H in an anisotropic trap: a short moment bootstrap, with its complete proof

An electron moves at distance r from a charge 1 fixed at the origin, and at distance ρ from the z axis. A harmonic trap centred on the origin has frequency 4 along z and 1 across. E is the ground-state energy. In atomic units
  H = −∇²/2 + V, with V = −1/r + ρ²/2 + 8z².
A large variational calculation gives E ≈ 1.39002 (computed). The task is to bound E from both sides without a basis set, by a proof that can be checked by hand.

The configurations are 0 ≤ ρ ≤ r, and V = −1/r + 8r² − 15ρ²/2. The lowest state is unique and has no nodes, so it is a function of r and ρ. With Δ = ∇²,
  |∇r|² = 1, |∇ρ|² = 1, ∇r·∇ρ = ρ/r, Δr = 2/r, Δρ = 1/ρ.

Let ψ be the lowest state, ⟨X⟩ the mean of X with weight |ψ|², and g = ∇ ln ψ. For any function f, ⟨f(H − E)⟩ = 0, which after integrating by parts reads
  ⟨f|g|²/2 + f(V − E) − Δf/4⟩ = 0.
For any vector field Y, integrating by parts gives
  ⟨Y·g + div Y/2⟩ = 0,
where div(h∇v) = ∇h·∇v + hΔv. Here Y and ∇f must stay bounded near the charges, have no jumps, and grow at most like a power, so that no boundary term is left. The bootstrap keeps a few of these identities, forgets that they come from a wave function, and allows any probability distribution of the configuration and of g that satisfies them. The bound is the lowest energy of any allowed distribution. An identity that this distribution already satisfies can't improve it alone. One that it violates may not either, if other distributions tie with it. To prove a bound, add the identities with multipliers, so that f and Y become sums, and κ multiplies the virial theorem, ⟨|g|²/2 − V′/2⟩ = 0, where V′ is the derivative of V with respect to a dilation, which multiplies each term by its degree in length. Completing the square in g gives
  ⟨f(V − E) − κV′/2 − Δf/4 + div Y/2 − |Y|²/(2(f + κ))⟩ ≤ 0, provided that f ≥ 0 and f + κ ≥ 0.
So if the function in these brackets is nowhere negative with E₀ in place of E, then (E − E₀)⟨f⟩ ≥ 0, and E ≥ E₀. “Proved” means that this was verified rigorously for all configurations by Bernstein subdivision. Proved bounds are rounded outwards. Limits are for ε → 0⁺, and a vanishing probability can still add to a mean that is large there. The distributions are rounded, so they meet even the kept identities only to within about 3% of their terms.

Each round scans a list of 11 simple identities for single additions, taking each f with its matching Y. It also looks for groups, by adding all the identities up to some degree and, if they gain, dropping the least useful in turn. It sets aside additions that gain too little, are numerically doubtful, or would bring more than 6 new identities or 11 in all. Of the rest it keeps the one with the largest estimate of ln(old gap/new gap)/(n + 1), even if another has a better bound. Here n is the number of identities added, and the gap is to the computed E. Any other additions shown are picked afterwards, and only if their bounds are worse and don't nearly tie. The tests on the distributions also come afterwards, and play no part in the choice.

Start with (1) and (2):
  (1) f = 1: ⟨|g|²⟩/2 − ⟨1/r⟩ + 8⟨r²⟩ − 15⟨ρ²⟩/2 − E = 0.
  (2) Y = ∇r: ⟨∇r·g⟩ + ⟨1/r⟩ = 0.
With f = 1 and Y = 1.4∇r, E ≥ −0.17 is proved.
The allowed distribution with the lowest energy is about this one (computed), which no wave function has:
  probability 1 at r = 0.72, ρ = 0.72 (perpendicular to the axis), with g = −1.4∇r

Round 1. Some of the candidate identities, tested on this distribution with E = −0.17:
  (3) Y = r∇r: ⟨r∇r·g⟩ + 3/2 = 0.
    Here the left side is −1.01 + 1.50 ≈ 0.49.
  (4) Y = ρ∇ρ: ⟨ρ∇ρ·g⟩ + 1 = 0.
    Here the left side is −1.01 + 1.00 ≈ −0.01.
  (5) The virial theorem, from ⟨[H, G]⟩ = 0 for the generator G of dilations: ⟨|g|²⟩/2 − ⟨1/r⟩/2 − 8⟨r²⟩ + 15⟨ρ²⟩/2 = 0.
    Here the left side is 0.98 − 0.69 − 4.15 + 3.89 ≈ 0.03.
Adding identities to those kept so far would give (computed):
  (3): E ≥ 0.12
  (4): no gain (meaning under about 1% of what is left to gain)
  (3) and (4): E ≥ 1.12
  (5): no gain
Keep (3) and (4). With f = 1 and Y = (1 + 2.9r)∇r − 2.18ρ∇ρ, E ≥ 1.11 is proved.
The allowed distribution with the lowest energy is about this one (computed), which no wave function has:
  probability 0.67 at r = 0.366, ρ = 0 (along the axis), with g = −2.06∇r
  probability 0.33 at r = 1.47, ρ = 1.47 (perpendicular to the axis), with g = −5.26∇r + 3.2∇ρ

Round 2. Some of the candidate identities, tested on this distribution with E = 1.11:
  (5) as above.
    Here the left side is 2.12 − 1.03 − 6.42 + 5.35 ≈ 0.02.
  (6) Y = rρ∇ρ: ⟨rρ∇ρ·g⟩ + ⟨r⟩ + ⟨ρ²/r⟩/2 = 0.
    Here the left side is −1.47 + 0.73 + 0.24 ≈ −0.50.
  (7) f = r²: ⟨r²|g|²⟩/2 − 3/2 − ⟨r⟩ + 8⟨r⁴⟩ − 15⟨r²ρ²⟩/2 − E⟨r²⟩ = 0.
    Here the left side is 1.7 − 1.5 − 0.7 + 12.4 − 11.6 − 0.9 ≈ −0.6.
  (8) Y = r²∇r: ⟨r²∇r·g⟩ + 2⟨r⟩ = 0.
    Here the left side is −1.65 + 1.46 ≈ −0.19.
Adding identities to those kept so far would give (computed):
  (5): no gain
  (6), (7) and (8): E ≥ 1.349
Keep (6), (7) and (8). Leaving one of them out would give, for example (computed):
  (6) and (7) alone: E ≥ 1.152
  (7) and (8) alone: E ≥ 1.125
With none left out, the optimum is near f = 1 + 0.164r² and Y = (1.07 + 2.21r + 1.88r²)∇r + (−1.51ρ − 1.49rρ)∇ρ.
The search goes on, and adds identities in two more rounds. A short proof is then sought for each round in turn, from the last back, and this is the latest round that gives one. The best bound proved along the way, by Bernstein subdivision, is E ≥ 1.3757, with f = 1 + 0.5r + 0.115r² − 0.1ρ², Y = (1.345 + 3.041r + 3r² − 0.6ρ²)∇r + (−1.917ρ − 1.95rρ)∇ρ and κ = 0.17.

No short proof is found for E₀ = 1.344, so settle for E₀ = 1.33. Try larger and larger scales for the multipliers, rounding them to whole numbers one at a time and optimizing the rest again. The shortest proof found has f = 60 + 10r² and Y = (64 + 133r + 113r²)∇r + (−91ρ − 90rρ)∇ρ. Then
  Δf = 60
  div Y = 128/r + 217 + 272r − 90ρ²/r
  |Y|² = (64 + 133r + 113r²)² + (−91ρ − 90rρ)² + 2ρ(64 + 133r + 113r²)(−91ρ − 90rρ)/r
  U = f(V − E₀) − Δf/4 + div Y/2 = 4/r + 13.7 + 126r − 45ρ²/r + 466.7r² − 450ρ² + 80r⁴ − 75r²ρ²
No term of f is negative, so it remains to show that 2fU ≥ |Y|². Multiply by D = 5r, which is positive:
  2DU = 40 + 137r + 1260r² − 450ρ² + 4667r³ − 4500rρ² + 800r⁵ − 750r³ρ²
  D|Y|² = 20480r + 85120r² − 58240ρ² + 160765r³ − 137225rρ² + 150290r⁴ − 140630r²ρ² + 63845r⁵ − 61200r³ρ²
  N = D(2fU − |Y|²) = 2400 − 12260r − 9120r² + 31240ρ² + 120625r³ − 132775rρ² − 137690r⁴ + 136130r²ρ² + 30825r⁵ − 28800r³ρ² + 8000r⁷ − 7500r⁵ρ²
Put ρ = rv, with r ≥ 0 and 0 ≤ v ≤ 1. Then
  N = 2400 − 12260r − 9120r² + 120625r³ − 137690r⁴ + 31240r²v² + 30825r⁵ − 132775r³v² + 136130r⁴v² + 8000r⁷ − 28800r⁵v² − 7500r⁷v²
    = 5(1 − v²)N₁ + 5v²N₂
  N₁ = 480 − 2452r − 1824r² + 24125r³ − 27538r⁴ + 6165r⁵ + 1600r⁷
    Its terms come closest to cancelling near r = 1.2, so try simple squares, including some that are small there, and choose among them by linear programming:
    = 10(2 − 9r + 6r²)²(3 + 34r + 4r²) + 10(6 − 23r + 15r²)² + 15r⁴(1 − r)²(110 + 103r) + 28r + 16r² + 5r³ + 2r⁴ + 55r⁷
  N₂ = 480 − 2452r + 4424r² − 2430r³ − 312r⁴ + 405r⁵ + 100r⁷
    Its terms come closest to cancelling near r = 0.51, so try simple squares, including some that are small there, and choose among them by linear programming:
    = (1 − 3r + 2r²)²(430 + 240r + 74r² + 25r³) + 28(1 − 2r)² + 22 + 88r² + 29r³ + 36r⁴ + 8r⁵ + 4r⁶
In the final forms, every term is a product of squares and of factors that are nonnegative in the allowed ranges, so N ≥ 0 everywhere, and E ≥ 1.33.

For an upper bound, try ψ = P exp(−S), with S = αr and P a polynomial. With the parameters optimized (computed), a constant polynomial gives 2.0407. Add up to three more terms, one at a time, for as long as each closes at least 5% of the gap to the computed E and leaves the working short.
For the first of them, eight candidates are tried. The best, and a few of those that do clearly worse, would give:
  ρ²: 1.6903
  ρ⁴: 2.0403
  r⁴: 1.9654
Keep ρ².
The other seven are tried for the next term, and are listed in the same way:
  r²: 1.6118
  r² − ρ²: 1.6118
  r: 1.5229
Keep r.
The other six are tried for the next term, and are listed in the same way:
  r²: 1.4658
  r⁴: 1.4765
  r³: 1.4610
  rρ²: 1.4744
Keep r³.

Take S = 10r/3 and P = 3 + 13ρ² + 7r − 4r³. By the variational principle E ≤ ⟨WP² + |∇P|²/2⟩/⟨P²⟩, where ⟨X⟩ is now the mean of X with weight exp(−2S). Here
  W = V + ΔS/2 − |∇S|²/2 = 7/(3r) − 50/9 + 8r² − 15ρ²/2
  P² = 9 + 42r + 49r² + 78ρ² − 24r³ + 182rρ² − 56r⁴ + 169ρ⁴ − 104r³ρ² + 16r⁶
  |∇P|²/2 = 49/2 + 182ρ²/r − 84r² + 338ρ² − 312rρ² + 72r⁴
Averaged over directions, ρ² → 2r²/3, ρ⁴ → 8r⁴/15 and ρ⁶ → 16r⁶/35. The radial integral has the weight r², with r from 0 to ∞. Every integrand is then a polynomial times an exponential, and ∫rⁿ exp(−kr) = n!/kⁿ⁺¹.
With the exact means, ⟨P²⟩ ≈ 71.5072 and ⟨WP² + |∇P|²/2⟩ ≈ 104.646, which proves E ≤ 1.4635.

Together, 1.33 ≤ E ≤ 1.4635, a window of 0.1335.